# Superexchange as a rigorous lower bound: two C–Cl σ bonds of dichlorocarbene with its Cl1–C and C–Cl3 bonds stretched to 2.75 Å

Dichlorocarbene (CCl₂, SMILES Cl[C]Cl, with its heavy atoms numbered from the left), with its Cl1–C and C–Cl3 bonds stretched from 1.67 to 2.75 Å. We keep 4 electrons in 4 atom-centred combinations of RHF/cc-pVDZ orbitals, and freeze the other 36. They are 1 = p(Cl1→C), 2 = p(C→Cl1), 3 = p(C→Cl3), 4 = p(Cl3→C). Only the Coulomb integrals (pp|qq) and the larger exchange integrals (pq|pq) are kept, and the mean field of the others is included in h.

H = Σ h_pq E_pq + ½ Σ (pq|rs) (E_pq E_rs − δ_qr E_ps), where E_pq = a†_p↑ a_q↑ + a†_p↓ a_q↓. It is defined by these rounded integrals, in millihartree, with h_pq = h_qp and (pq|rs) = (qp|rs) = (rs|pq). Any others are zero.
h11 = −1150, h22 = −1395, h33 = −1395, h44 = −1150, h12 = −60, h13 = 7, h14 = −4, h23 = −8, h24 = 7, h34 = −60
(11|11) = 531, (11|22) = 233, (11|33) = 206, (11|44) = 126, (22|22) = 605, (22|33) = 539, (22|44) = 206, (33|33) = 605, (33|44) = 233, (44|44) = 531
(23|23) = 32

Proved bounds are rounded outwards, and the gaps between them come from the printed numbers. Means, estimates and other approximate numbers below are rounded one at a time, so a list of them can miss its exact total in the last digit, and one that shows as zero may just be small. The bounds and gains that are used to compare choices come from unrounded coefficients, so a proof with rounded ones can differ from them. Choices that are combined are tuned again together, so their gains do not simply add.

The aim is to bound the lowest energy E of 4 electrons from below, starting from the limit of weak hopping. Write n_p = E_pp, T_pq = E_pq + E_qp and S_p for the spin in orbital p, with numbers in place of subscripts, as in T12.

## Charges, spins and hops

An exchange integral K = (pq|pq) contributes −2K S_p·S_q − ½ K n_p n_q, and also moves a pair between the occupations (n_p, n_q) = (2, 0) and (0, 2) with the amplitude K. Adding K to the energy of each of those two makes that pair hopping a square. Dropping these squares leaves
H ≥ D − 60 T12 + 7 T13 − 4 T14 − 8 T23 + 7 T24 − 60 T34 − 64 S2·S3,
where D depends only on the occupations. It is Σ h_pp n_p, plus (pp|pp) for each doubly occupied orbital, plus ((pp|qq) − ½ K) n_p n_q for each p < q, less K where they hold (2, 0) or (0, 2).

Writing the occupations of orbitals 1 to 4 in a row, D is lowest for 1111, where it is −3563. If the hops t T_pq between two singly occupied orbitals lead to occupations that are higher by Δ and Δ′, second-order perturbation theory lowers their singlet by J ≈ 2t²/Δ + 2t²/Δ′. That is Anderson's superexchange, which is an estimate and not a bound.

| hop | t | rise in D | estimated J |
| --- | --- | --- | --- |
| T12 | −60 | 146 (to 2011), 524 (to 0211) | 63.1 |
| T13 | 7 | 173 (to 2101), 551 (to 0121) | 0.7 |
| T14 | −4 | 405 (to 2110), 405 (to 0112) | 0.2 |
| T23 | −8 | 50 (to 1201), 50 (to 1021) | 5.1 |
| T24 | 7 | 551 (to 1210), 173 (to 1012) | 0.7 |
| T34 | −60 | 524 (to 1120), 146 (to 1102) | 63.1 |

## A trial state

H is small enough to diagonalize numerically, so we use the ground state to choose the total spin and up to six ways to pair the spins. Start from a spin state Φ with the occupations 1111, creating the electrons in the order of their orbitals. A bracket [pq] means that the spins of p and q are ↑↓ − ↓↑. Then mix in the hops, with amplitudes that are tuned between 0 and twice the estimate −t/Δ, and rounded:
Φ = 10[12][34] + 3[13][24]
X = 0.3 E12 + 0.12 E21 − 0.04 E13 − 0.01 E31 + 0.02 E14 + 0.02 E41 + 0.02 E23 + 0.02 E32 − 0.01 E24 − 0.04 E42 + 0.12 E34 + 0.3 E43
ψ = (1 + X + X²/2) Φ
Summing exactly over its determinants gives, for the main couplings and hops,
⟨S1·S2⟩ ≈ −0.62, ⟨S2·S3⟩ ≈ 0.11, ⟨S3·S4⟩ ≈ −0.62
⟨T12⟩ ≈ 1.24, ⟨T34⟩ ≈ 1.24
The hops contribute −150.15 to its energy and the rest of H −3512.09, both rounded up, so E ≤ −3662.2.

## Completing the square on each hop

When orbitals p and q hold two electrons, T_pq connects only their singlet |s⟩ to |20⟩ and |02⟩, each with the amplitude √2. For any α, α′ > 0 take the vectors x = α|20⟩ + √2 t|s⟩ and y = α′|02⟩ + √2 t|s⟩. The nonnegative operator xx†/α + yy†/α′ is then that part of t T_pq, plus α|20⟩⟨20| + α′|02⟩⟨02| + J|s⟩⟨s|. When they hold one or three electrons, T_pq has the eigenvalues ±1, so t T_pq + |t| ≥ 0. Altogether,
t T_pq ≥ −F(n_p, n_q) − J |s⟩⟨s|, with J = 2t²/α + 2t²/α′,
where F(2, 0) = α, F(0, 2) = α′, F = |t| when n_p + n_q is odd, and F = 0 otherwise. On singly occupied orbitals |s⟩⟨s| = ¼ − S_p·S_q.

A larger α gives a smaller J, but it is taken from the energy of the ionic occupations, which mustn't sink below the rest. So α can be about Δ, less |t| for each other hop that the transfer leaves with an odd number of electrons, plus the spin energy that the transfer destroys. Occupations with two transfers limit the sum of two α, and at a fixed sum, Σ t²/α is least with each α in proportion to |t|. These values were tuned numerically, and each J is rounded up. To allow for rounding, the tuning for a proof keeps 1.5 millihartree to spare on all the occupations but those of Φ.

| hop | Σ of the sizes of the other hops at its ends | α | α′ | J |
| --- | --- | --- | --- | --- |
| T12 | 26 | 188 | 318 | 61 |
| T13 | 132 | 140 | 388 | 1 |
| T14 | 134 | 7.7 | 7.7 | 8.4 |
| T23 | 134 | 15 | 15 | 17.1 |
| T24 | 132 | 388 | 140 | 1 |
| T34 | 26 | 318 | 188 | 61 |

Now H is at least D − Σ F plus spin terms. These are −J/4 for each hop whose orbitals are both singly occupied, and the Heisenberg model
61 S1·S2 + S1·S3 + 8.4 S1·S4 − 46.9 S2·S3 + S2·S4 + 61 S3·S4

## Bounding the spins

Each S_p·S_q lies between −¾ and ¼, which gives about −111.0. But a spin can't satisfy all its couplings at once, so split the model into clusters and bound each whole. Three spins with the couplings a, b and c have their lowest doublet at −(a + b + c)/4 − ½ √(a² + b² + c² − ab − bc − ca), because adding (a + b + c)/4 leaves an operator whose square is constant on doublets. The formula for three spins also gives the lowest singlet of four spins, with a, b, c = J12 + J34, J13 + J24, J14 + J23 in terms of their couplings. Every level of four spins that isn't a singlet appears among the four states with one spin down.

- 61 S1·S2 + S1·S3 + 8.4 S1·S4 − 46.9 S2·S3 + S2·S4 + 61 S3·S4 has a, b, c = 122, 2, −38.5, so the lowest singlet is near −93.7, the lowest state with one spin down near −40.6 and the state with all spins up near 21.4. It is at least −93.7.

With −J/4 for each hop between lone spins, summed and rounded down, the spin terms in 1111 are at least −93.7 − 37.4 = −131.1.

## Checking the occupations

An empty or doubly occupied orbital has no spin, so it drops out of its clusters, and what is left of each is bounded in the same way, rounding down. What remains is a classical problem: to find the lowest total among the 19 ways to occupy the orbitals. The closest contenders are these.

| occupations | D − D(1111) | Σ F | spin terms, at least | total |
| --- | --- | --- | --- | --- |
| 1111 | 0 | 0 | −131.1 | −131.1 |
| 1201 and one more with the same numbers | 50 | 149 | −8.4 | −107.4 |
| 2011 and one more with the same numbers | 146 | 214 | −61.1 | −129.1 |
| 2101 and one more with the same numbers | 173 | 272 | −1.1 | −100.1 |
| 2020 and one more with the same numbers | 401 | 528.7 | 0 | −127.7 |
| 2002 | 529 | 656 | 0 | −127 |
| 0220 | 1285 | 1412 | 0 | −127 |

The other 8 have totals of at least −41.7. Hence E ≥ −3563 − 131.1 = −3694.1.

The lower bound is at most 31.9 below the upper bound. Evaluating each nonnegative part in ψ shows where that slack lies.

| part | slack |
| --- | --- |
| the squares for T12 | 4.6 |
| the squares for T34 | 4.6 |
| the squares for the weaker hops | 13.3 |
| the squares for pair hopping | 0.2 |
| the bounds on the spin terms | 0.6 |
| occupations whose total isn't the lowest | 8.5 |
| rounding of the total and of the rows above | 0.1 |

## Letting α depend on the other orbitals

A transfer can cost much less once other electrons have moved, and a single α has to respect the cheapest case. The least rise in D for each of the main hops between lone spins, first from 1111 and then from any occupations with one electron at each of its ends, is: T12, 146 and −123; T13, 173 and −42; T14, 405 and 351; T23, 50 and −4; T24, 173 and −42; T34, 146 and −123.

The other orbitals' occupations commute with T_pq, so its squares may depend on them. When they differ from those in 1111, use other values β and β′ in place of α and α′. The singlet then costs 2t²/β + 2t²/β′, and any excess over J, rounded up, becomes F(1, 1).

With everything optimized again and nothing rounded, the bound would be about −3693.1 without any β. From there, using β for one hop would gain (computed, not proved): T12, 6.9; T13, 0.1; T14, 1.4; T23, 2.5; T24, 0.1; T34, 6.9. Doing it for all of these would gain 15.7. A hop can help with others though not alone, so start from all of them, and leave out each in turn, smallest gain first, if nine tenths of that total remains. Do it for T12, T23 and T34.

| hop | α | α′ | J | β, β′ and F(1, 1) |
| --- | --- | --- | --- | --- |
| T12 | 176 | 554 | 54 | 238, 262, 3.8 |
| T13 | 83 | 437 | 1.5 | none |
| T14 | 14 | 14 | 4.6 | none |
| T23 | 25 | 25 | 10.3 | 0.7, 0.7, 355.5 |
| T24 | 437 | 83 | 1.5 | none |
| T34 | 554 | 176 | 54 | 262, 238, 3.8 |

The clusters become
- 54 S1·S2 + 1.5 S1·S3 + 4.6 S1·S4 − 53.7 S2·S3 + 1.5 S2·S4 + 54 S3·S4 has a, b, c = 108, 3, −49.1, so the lowest singlet is near −84.8, the lowest state with one spin down near −40.0 and the state with all spins up near 15.5. It is at least −84.8.

With −J/4 for each hop between lone spins, summed and rounded down, the spin terms in 1111 are at least −84.8 − 31.5 = −116.3.

| occupations | D − D(1111) | Σ F | spin terms, at least | total |
| --- | --- | --- | --- | --- |
| 1111 | 0 | 0 | −116.3 | −116.3 |
| 1201 and one more with the same numbers | 50 | 159 | −4.7 | −113.7 |
| 2011 and one more with the same numbers | 146 | 205.8 | −54 | −113.8 |
| 2020 and one more with the same numbers | 401 | 514.7 | 0 | −113.7 |
| 2110 and one more with the same numbers | 405 | 503.5 | −16.1 | −114.6 |
| 1120 and one more with the same numbers | 524 | 583.8 | −54 | −113.8 |
| 2002 | 529 | 642 | 0 | −113 |
| 0220 | 1285 | 1398 | 0 | −113 |

The other 6 have totals of at least −43.6. Hence E ≥ −3563 − 116.3 = −3679.3.

The lower bound is at most 17.1 below the upper bound. Evaluating each nonnegative part in ψ shows where that slack lies.

| part | slack |
| --- | --- |
| the squares for T12 | 2.6 |
| the squares for T34 | 2.6 |
| the squares for the weaker hops | 10.8 |
| the squares for pair hopping | 0.2 |
| the bounds on the spin terms | 0.1 |
| occupations whose total isn't the lowest | 0.8 |

## Result

So −3679.3 ≤ E ≤ −3662.2 is proved for this Hamiltonian. The window is 17.1 millihartree wide. Diagonalizing in floating point gives E ≈ −3664.6, which isn't part of the proof.

# The same method for the π electrons of the molecule B=C1C=CO1 with its B–C2 bond stretched to 1.55 Å

The molecule C₃H₃BO (SMILES B=C1C=CO1, with its heavy atoms numbered from the left), with its B–C2 bond stretched from 1.39 to 1.55 Å. Bond lengths in Å: C3–C4 1.34. We keep 6 electrons in 5 atom-centred combinations of RHF/6-31G* orbitals, and freeze the other 28. They are 1 = p(B), 2 = p(C2), 3 = p(C3), 4 = p(C4), 5 = p(O). Only the Coulomb integrals (pp|qq) are kept, and the mean field of the others is included in h.

H = Σ h_pq E_pq + ½ Σ (pq|rs) (E_pq E_rs − δ_qr E_ps), where E_pq = a†_p↑ a_q↑ + a†_p↓ a_q↓. It is defined by these rounded integrals, in units of 5 millihartree, with h_pq = h_qp and (pq|rs) = (qp|rs) = (rs|pq). Any others are zero.
h11 = −252, h22 = −381, h33 = −343, h44 = −359, h55 = −471, h12 = −22, h13 = 1, h14 = 2, h15 = 3, h23 = −24, h24 = −2, h25 = −23, h34 = −29, h35 = 2, h45 = −24
(11|11) = 96, (11|22) = 59, (11|33) = 36, (11|44) = 29, (11|55) = 36, (22|22) = 127, (22|33) = 62, (22|44) = 49, (22|55) = 66, (33|33) = 123, (33|44) = 67, (33|55) = 49, (44|44) = 125, (44|55) = 67, (55|55) = 160

The aim is to bound the lowest energy E of 6 electrons from below, starting from the limit of weak hopping.

## Charges, spins and hops

H = D − 22 T12 + T13 + 2 T14 + 3 T15 − 24 T23 − 2 T24 − 23 T25 − 29 T34 + 2 T35 − 24 T45,
where D depends only on the occupations. It is Σ h_pp n_p, plus (pp|pp) for each doubly occupied orbital, plus (pp|qq) n_p n_q for each p < q.

Writing the occupations of orbitals 1 to 5 in a row, D is lowest for 11112, where it is −1379.

| hop | t | rise in D | estimated J |
| --- | --- | --- | --- |
| T12 | −22 | 60 (to 20112), 45 (to 02112) | 37.64 |
| T13 | 1 | 84 (to 21012), 63 (to 01212) | 0.06 |
| T14 | 2 | 91 (to 21102), 72 (to 01122) | 0.20 |
| T15 | 3 | 97 (to 21111) | none |
| T23 | −24 | 66 (to 12012), 60 (to 10212) | 36.65 |
| T24 | −2 | 79 (to 12102), 75 (to 10122) | 0.21 |
| T25 | −23 | 75 (to 12111) | none |
| T34 | −29 | 56 (to 11202), 58 (to 11022) | 59.04 |
| T35 | 2 | 87 (to 11211) | none |
| T45 | −24 | 71 (to 11121) | none |

## A trial state

H is small enough to diagonalize numerically, so we use the ground state to choose the total spin and up to six ways to pair the spins. Start from a spin state Φ with the occupations 11112, creating the electrons in the order of their orbitals. A bracket [pq] means that the spins of p and q are ↑↓ − ↓↑. Then mix in the hops, with amplitudes that are tuned between 0 and twice the estimate −t/Δ, and rounded:
Φ = 5[12][34] − [13][24]
X = 0.29 E12 + 0.34 E21 − 0.02 E13 − 0.04 E14 − 0.06 E41 − 0.06 E15 + 0.24 E23 + 0.31 E32 + 0.05 E24 + 0.26 E25 + 0.38 E34 + 0.35 E43 − 0.05 E35 + 0.29 E45
ψ = (1 + X + X²/2) Φ
Summing exactly over its determinants gives, for the main couplings and hops,
⟨S1·S2⟩ ≈ −0.54, ⟨S2·S3⟩ ≈ −0.10, ⟨S3·S4⟩ ≈ −0.51
⟨T12⟩ ≈ 1.40, ⟨T23⟩ ≈ 0.53, ⟨T25⟩ ≈ 0.40, ⟨T34⟩ ≈ 1.49, ⟨T45⟩ ≈ 0.39
The hops contribute −107.41 to its energy and the rest of H −1348.98, both rounded up, so E ≤ −1456.39.

## Completing the square on each hop

These values were tuned numerically, and each J is rounded up.

| hop | Σ of the sizes of the other hops at its ends | α | α′ | J |
| --- | --- | --- | --- | --- |
| T12 | 55 | 55 | 74 | 30.69 |
| T13 | 82 | 3 | 12 | 0.84 |
| T14 | 81 | 4 | 16 | 2.5 |
| T15 | 74 | 33 | 6.8 | 3.2 |
| T23 | 79 | 45 | 50 | 48.64 |
| T24 | 124 | 36 | 78 | 0.33 |
| T25 | 77 | 130 | 22 | 56.23 |
| T34 | 55 | 78 | 70 | 45.6 |
| T35 | 104 | 57 | 7.9 | 1.16 |
| T45 | 61 | 133 | 22 | 61.03 |

A hop that has an odd number of electrons in 11112 itself would lose a whole |t| there. But its two values of F need only have a product of at least t², so move most of the cost to the other side:
T15: F(2, 1) = 10 and F(1, 2) = 0.9
T25: F(2, 1) = 38 and F(1, 2) = 13.93
T35: F(2, 1) = 8.9 and F(1, 2) = 0.45
T45: F(2, 1) = 42 and F(1, 2) = 13.72

Now H is at least D − Σ F plus spin terms. These are −J/4 for each hop whose orbitals are both singly occupied, and the Heisenberg model
30.69 S1·S2 + 0.84 S1·S3 + 2.5 S1·S4 + 3.2 S1·S5 + 48.64 S2·S3 + 0.33 S2·S4 + 56.23 S2·S5 + 45.6 S3·S4 + 1.16 S3·S5 + 61.03 S4·S5

## Bounding the spins

In 11112 only orbitals 1, 2, 3 and 4 have spins, so concentrate on the couplings among those, and bound each of the others by itself. Each S_p·S_q lies between −¾ and ¼, which gives about −96.45. But a spin can't satisfy all its couplings at once, so split the model into clusters and bound each whole.

- 30.69 S1·S2 + 0.84 S1·S3 + 2.5 S1·S4 + 48.64 S2·S3 + 0.33 S2·S4 + 45.6 S3·S4 has a, b, c = 76.29, 1.17, 51.14, so the lowest singlet is near −65.26, the lowest state with one spin down near −43.80 and the state with all spins up near 32.15. It is at least −65.27.

With −J/4 for each hop between lone spins, summed and rounded down, the spin terms in 11112 are at least −65.27 − 32.15 = −97.42.

## Checking the occupations

What remains is a classical problem: to find the lowest total among the 45 ways to occupy the orbitals. The closest contenders are these.

| occupations | D − D(11112) | Σ F | spin terms, at least | total |
| --- | --- | --- | --- | --- |
| 11112 | 0 | 29 | −97.42 | −126.42 |
| 02112 | 45 | 123.97 | −45.6 | −124.57 |
| 11121 | 71 | 75 | −121.6 | −125.6 |
| 12111 | 75 | 86 | −111.86 | −122.86 |
| 11211 | 87 | 62.9 | −151.91 | −127.81 |
| 21111 | 97 | 35 | −189.16 | −127.16 |
| 02022 | 97 | 219.7 | 0 | −122.7 |
| 12021 | 102 | 222 | −3.2 | −123.2 |
| 12120 | 222 | 345 | −0.84 | −123.84 |
| 22020 | 291 | 414 | 0 | −123 |

The other 35 have totals of at least −122.16. Hence E ≥ −1379 − 127.81 = −1506.81.

The lower bound is at most 50.42 below the upper bound.

| part | slack |
| --- | --- |
| the squares for T12 | 4.20 |
| the squares for T23 | 10.03 |
| the squares for T25 | 5.29 |
| the squares for T34 | 5.03 |
| the squares for T45 | 5.63 |
| the squares for the weaker hops | 6.28 |
| the bounds on the spin terms | 4.98 |
| occupations whose total isn't the lowest | 8.97 |
| rounding of the total and of the rows above | 0.01 |

## Letting α depend on the other orbitals

The least rise in D for each of the main hops between lone spins, first from 11112 and then from any occupations with one electron at each of its ends, is: T12, 45 and 31; T13, 63 and 28; T14, 72 and 31; T23, 60 and 19; T24, 75 and 40; T34, 56 and 2.

The other orbitals' occupations commute with T_pq, so its squares may depend on them. When they differ from those in 11112, use other values β and β′ in place of α and α′.

With everything optimized again and nothing rounded, the bound would be about −1503.87 without any β. From there, using β for one hop would gain (computed, not proved): T12, 2.80; T13, 0.01; T14, 0.86; T23, 6.35; T24, 0.00; T34, 4.56. Doing it for all of these would gain 8.47. A hop can help with others though not alone, so start from all of them, and leave out each in turn, smallest gain first, if nine tenths of that total remains. Do it for T12, T23 and T34.

| hop | α | α′ | J | β, β′ and F(1, 1) |
| --- | --- | --- | --- | --- |
| T12 | 54 | 62 | 33.54 | 45, 81, 0 |
| T13 | 4.7 | 10 | 0.63 | none |
| T14 | 3.7 | 6.8 | 3.34 | none |
| T15 | 33 | 6.9 | 3.16 | none |
| T23 | 103 | 72 | 27.19 | 43, 46, 24.65 |
| T24 | 23 | 82 | 0.45 | none |
| T25 | 137 | 29 | 44.21 | none |
| T34 | 68 | 92 | 43.02 | 73, 69, 4.4 |
| T35 | 61 | 4.9 | 1.77 | none |
| T45 | 118 | 27 | 52.43 | none |

T15: F(2, 1) = 9.2 and F(1, 2) = 0.98
T25: F(2, 1) = 38 and F(1, 2) = 13.93
T35: F(2, 1) = 16 and F(1, 2) = 0.25
T45: F(2, 1) = 36 and F(1, 2) = 16

The clusters become
- 33.54 S1·S2 + 0.63 S1·S3 + 3.34 S1·S4 + 27.19 S2·S3 + 0.45 S2·S4 + 43.02 S3·S4 has a, b, c = 76.56, 1.08, 30.53, so the lowest singlet is near −59.99, the lowest state with one spin down near −31.04 and the state with all spins up near 27.04. It is at least −59.99.

With −J/4 for each hop between lone spins, summed and rounded down, the spin terms in 11112 are at least −59.99 − 27.05 = −87.04.

| occupations | D − D(11112) | Σ F | spin terms, at least | total |
| --- | --- | --- | --- | --- |
| 11112 | 0 | 31.16 | −87.04 | −118.2 |
| 02112 | 45 | 118.55 | −43.03 | −116.58 |
| 11202 | 56 | 138.91 | −33.55 | −116.46 |
| 11022 | 58 | 140.81 | −33.55 | −116.36 |
| 20112 | 60 | 132.65 | −43.03 | −115.68 |
| 12012 | 66 | 178.88 | −3.35 | −116.23 |
| 11121 | 71 | 93.65 | −94.95 | −117.6 |
| 12111 | 75 | 90.4 | −101.42 | −116.82 |
| 11211 | 87 | 70 | −134.36 | −117.36 |
| 21111 | 97 | 63.25 | −152.39 | −118.64 |

The other 35 have totals of at least −115.64. Hence E ≥ −1379 − 118.64 = −1497.64.

The lower bound is at most 41.25 below the upper bound.

| part | slack |
| --- | --- |
| the squares for T12 | 5.54 |
| the squares for T23 | 6.60 |
| the squares for T25 | 5.69 |
| the squares for T34 | 4.24 |
| the squares for T45 | 7.42 |
| the squares for the weaker hops | 5.82 |
| the bounds on the spin terms | 3.00 |
| occupations whose total isn't the lowest | 2.92 |
| rounding of the total and of the rows above | 0.02 |

## Result

So −1497.64 ≤ E ≤ −1456.39 is proved for this Hamiltonian. The window is 41.25 wide (about 206 millihartree). Diagonalizing in floating point gives E ≈ −1461.33, which isn't part of the proof.

# The same method for the π electrons of the molecule B=C1C=CO1 with its B–C2 bond stretched to 2.10 Å

The molecule C₃H₃BO (SMILES B=C1C=CO1, with its heavy atoms numbered from the left), with its B–C2 bond stretched from 1.39 to 2.10 Å. Bond lengths in Å: C3–C4 1.34. We keep 6 electrons in 5 atom-centred combinations of RHF/6-31G* orbitals, and freeze the other 28. They are 1 = p(B), 2 = p(C2), 3 = p(C3), 4 = p(C4), 5 = p(O). Only the Coulomb integrals (pp|qq) are kept, and the mean field of the others is included in h.

H = Σ h_pq E_pq + ½ Σ (pq|rs) (E_pq E_rs − δ_qr E_ps), where E_pq = a†_p↑ a_q↑ + a†_p↓ a_q↓. It is defined by these rounded integrals, in units of 5 millihartree, with h_pq = h_qp and (pq|rs) = (qp|rs) = (rs|pq). Any others are zero.
h11 = −225, h22 = −367, h33 = −339, h44 = −355, h55 = −465, h12 = −11, h13 = 1, h14 = 1, h15 = 2, h23 = −23, h24 = −1, h25 = −23, h34 = −29, h35 = 2, h45 = −24
(11|11) = 91, (11|22) = 47, (11|33) = 31, (11|44) = 26, (11|55) = 31, (22|22) = 122, (22|33) = 61, (22|44) = 49, (22|55) = 65, (33|33) = 123, (33|44) = 67, (33|55) = 49, (44|44) = 124, (44|55) = 67, (55|55) = 160

The aim is to bound the lowest energy E of 6 electrons from below, starting from the limit of weak hopping.

## Charges, spins and hops

H = D − 11 T12 + T13 + T14 + 2 T15 − 23 T23 − T24 − 23 T25 − 29 T34 + 2 T35 − 24 T45,
where D depends only on the occupations. It is Σ h_pp n_p, plus (pp|pp) for each doubly occupied orbital, plus (pp|qq) n_p n_q for each p < q.

Writing the occupations of orbitals 1 to 5 in a row, D is lowest for 11112, where it is −1351.

| hop | t | rise in D | estimated J |
| --- | --- | --- | --- |
| T12 | −11 | 65 (to 20112), 54 (to 02112) | 8.20 |
| T13 | 1 | 83 (to 21012), 69 (to 01212) | 0.05 |
| T14 | 1 | 85 (to 21102), 78 (to 01122) | 0.05 |
| T15 | 2 | 94 (to 21111) | none |
| T23 | −23 | 63 (to 12012), 60 (to 10212) | 34.43 |
| T24 | −1 | 72 (to 12102), 76 (to 10122) | 0.05 |
| T25 | −23 | 70 (to 12111) | none |
| T34 | −29 | 53 (to 11202), 60 (to 11022) | 59.77 |
| T35 | 2 | 85 (to 11211) | none |
| T45 | −24 | 71 (to 11121) | none |

## A trial state

H is small enough to diagonalize numerically, so we use the ground state to choose the total spin and up to six ways to pair the spins. Start from a spin state Φ with the occupations 11112, creating the electrons in the order of their orbitals. A bracket [pq] means that the spins of p and q are ↑↓ − ↓↑. Then mix in the hops, with amplitudes that are tuned between 0 and twice the estimate −t/Δ, and rounded:
Φ = 10[12][34] − 3[13][24]
X = 0.17 E12 + 0.19 E21 − 0.02 E13 − 0.02 E14 − 0.03 E41 − 0.04 E15 + 0.27 E23 + 0.35 E32 + 0.03 E24 + 0.28 E25 + 0.43 E34 + 0.36 E43 − 0.05 E35 + 0.3 E45
ψ = (1 + X + X²/2) Φ
Summing exactly over its determinants gives, for the main couplings and hops,
⟨S1·S2⟩ ≈ −0.56, ⟨S2·S3⟩ ≈ −0.17, ⟨S3·S4⟩ ≈ −0.45
⟨T12⟩ ≈ 0.89, ⟨T23⟩ ≈ 0.70, ⟨T25⟩ ≈ 0.43, ⟨T34⟩ ≈ 1.47, ⟨T45⟩ ≈ 0.43
The hops contribute −90.158 to its energy and the rest of H −1323.382, both rounded up, so E ≤ −1413.54.

## Completing the square on each hop

These values were tuned numerically, and each J is rounded up.

| hop | Σ of the sizes of the other hops at its ends | α | α′ | J |
| --- | --- | --- | --- | --- |
| T12 | 51 | 30 | 64 | 11.85 |
| T13 | 68 | 2.4 | 14 | 0.98 |
| T14 | 68 | 2.3 | 14 | 1.02 |
| T15 | 62 | 20 | 8.2 | 1.38 |
| T23 | 67 | 44 | 55 | 43.29 |
| T24 | 111 | 26 | 33 | 0.14 |
| T25 | 63 | 117 | 22 | 57.14 |
| T34 | 52 | 81 | 66 | 46.26 |
| T35 | 102 | 64 | 12 | 0.8 |
| T45 | 58 | 134 | 24 | 56.6 |

A hop that has an odd number of electrons in 11112 itself would lose a whole |t| there. But its two values of F need only have a product of at least t², so move most of the cost to the other side:
T15: F(2, 1) = 7.6 and F(1, 2) = 0.53
T25: F(2, 1) = 37 and F(1, 2) = 14.3
T35: F(2, 1) = 12 and F(1, 2) = 0.34
T45: F(2, 1) = 40 and F(1, 2) = 14.4

Now H is at least D − Σ F plus spin terms. These are −J/4 for each hop whose orbitals are both singly occupied, and the Heisenberg model
11.85 S1·S2 + 0.98 S1·S3 + 1.02 S1·S4 + 1.38 S1·S5 + 43.29 S2·S3 + 0.14 S2·S4 + 57.14 S2·S5 + 46.26 S3·S4 + 0.8 S3·S5 + 56.6 S4·S5

## Bounding the spins

In 11112 only orbitals 1, 2, 3 and 4 have spins, so concentrate on the couplings among those, and bound each of the others by itself. Each S_p·S_q lies between −¾ and ¼, which gives about −77.66. But a spin can't satisfy all its couplings at once, so split the model into clusters and bound each whole.

- 11.85 S1·S2 + 0.98 S1·S3 + 1.02 S1·S4 + 43.29 S2·S3 + 0.14 S2·S4 + 46.26 S3·S4 has a, b, c = 58.11, 1.12, 44.31, so the lowest singlet is near −51.63, the lowest state with one spin down near −42.79 and the state with all spins up near 25.89. It is at least −51.64.

With −J/4 for each hop between lone spins, summed and rounded down, the spin terms in 11112 are at least −51.64 − 25.89 = −77.53.

## Checking the occupations

What remains is a classical problem: to find the lowest total among the 45 ways to occupy the orbitals. The closest contenders are these.

| occupations | D − D(11112) | Σ F | spin terms, at least | total |
| --- | --- | --- | --- | --- |
| 11112 | 0 | 29.57 | −77.53 | −107.1 |
| 11202 | 53 | 145.83 | −11.86 | −104.69 |
| 02112 | 54 | 112.94 | −46.27 | −105.21 |
| 12111 | 70 | 72 | −105.55 | −107.55 |
| 11121 | 71 | 71 | −106.42 | −106.42 |
| 11211 | 85 | 65 | −127.3 | −107.3 |
| 21111 | 94 | 20.6 | −181.75 | −108.35 |
| 12021 | 100 | 202 | −1.39 | −103.39 |
| 20202 | 111 | 214.3 | 0 | −103.3 |
| 02202 | 114 | 217.2 | 0 | −103.2 |

The other 35 have totals of at least −101.99. Hence E ≥ −1351 − 108.35 = −1459.35.

The lower bound is at most 45.81 below the upper bound.

| part | slack |
| --- | --- |
| the squares for T12 | 3.56 |
| the squares for T23 | 8.40 |
| the squares for T25 | 5.29 |
| the squares for T34 | 4.40 |
| the squares for T45 | 5.61 |
| the squares for the weaker hops | 3.95 |
| the bounds on the spin terms | 4.96 |
| occupations whose total isn't the lowest | 9.64 |

## Letting α depend on the other orbitals

The least rise in D for each of the main hops between lone spins, first from 11112 and then from any occupations with one electron at each of its ends, is: T12, 54 and 39; T13, 69 and 42; T14, 78 and 44; T23, 60 and 26; T24, 72 and 45; T34, 53 and 7.

The other orbitals' occupations commute with T_pq, so its squares may depend on them. When they differ from those in 11112, use other values β and β′ in place of α and α′.

With everything optimized again and nothing rounded, the bound would be about −1456.77 without any β. From there, using β for one hop would gain (computed, not proved): T12, 2.35; T13, 0.00; T14, 0.44; T23, 6.51; T24, 0.00; T34, 4.71. Doing it for all of these would gain 9.08. A hop can help with others though not alone, so start from all of them, and leave out each in turn, smallest gain first, if nine tenths of that total remains. Do it for T23 and T34.

| hop | α | α′ | J | β, β′ and F(1, 1) |
| --- | --- | --- | --- | --- |
| T12 | 35 | 51 | 11.66 | none |
| T13 | 4.4 | 14 | 0.6 | none |
| T14 | 2.2 | 28 | 0.99 | none |
| T15 | 19 | 7.3 | 1.52 | none |
| T23 | 95 | 63 | 27.94 | 41, 39, 25 |
| T24 | 40 | 46 | 0.1 | none |
| T25 | 111 | 34 | 40.65 | none |
| T34 | 63 | 97 | 44.04 | 64, 67, 7.35 |
| T35 | 61 | 5.8 | 1.52 | none |
| T45 | 135 | 32 | 44.54 | none |

T15: F(2, 1) = 5.8 and F(1, 2) = 0.69
T25: F(2, 1) = 34 and F(1, 2) = 15.56
T35: F(2, 1) = 31 and F(1, 2) = 0.13
T45: F(2, 1) = 37 and F(1, 2) = 15.57

The clusters become
- 11.66 S1·S2 + 0.6 S1·S3 + 0.99 S1·S4 + 27.94 S2·S3 + 0.1 S2·S4 + 44.04 S3·S4 has a, b, c = 55.7, 0.7, 28.93, so the lowest singlet is near −45.15, the lowest state with one spin down near −34.84 and the state with all spins up near 21.33. It is at least −45.16.

With −J/4 for each hop between lone spins, summed and rounded down, the spin terms in 11112 are at least −45.16 − 21.34 = −66.5.

| occupations | D − D(11112) | Σ F | spin terms, at least | total |
| --- | --- | --- | --- | --- |
| 11112 | 0 | 31.95 | −66.5 | −98.45 |
| 02112 | 54 | 107.35 | −44.04 | −97.39 |
| 11022 | 60 | 145.05 | −11.67 | −96.72 |
| 12012 | 63 | 159.06 | −1 | −97.06 |
| 20112 | 65 | 118.05 | −44.04 | −97.09 |
| 12111 | 70 | 76.35 | −92.04 | −98.39 |
| 11121 | 71 | 93 | −75.72 | −97.72 |
| 11211 | 85 | 84 | −98.67 | −97.67 |
| 21111 | 94 | 51.15 | −142.02 | −99.17 |
| 12120 | 218 | 314 | −0.6 | −96.6 |

The other 35 have totals of at least −96.26. Hence E ≥ −1351 − 99.17 = −1450.17.

The lower bound is at most 36.63 below the upper bound.

| part | slack |
| --- | --- |
| the squares for T12 | 3.10 |
| the squares for T23 | 5.50 |
| the squares for T25 | 6.66 |
| the squares for T34 | 3.54 |
| the squares for T45 | 7.00 |
| the squares for the weaker hops | 4.55 |
| the bounds on the spin terms | 3.35 |
| occupations whose total isn't the lowest | 2.92 |
| rounding of the total and of the rows above | 0.01 |

## Result

So −1450.17 ≤ E ≤ −1413.54 is proved for this Hamiltonian. The window is 36.63 wide (about 183 millihartree). Diagonalizing in floating point gives E ≈ −1416.03, which isn't part of the proof.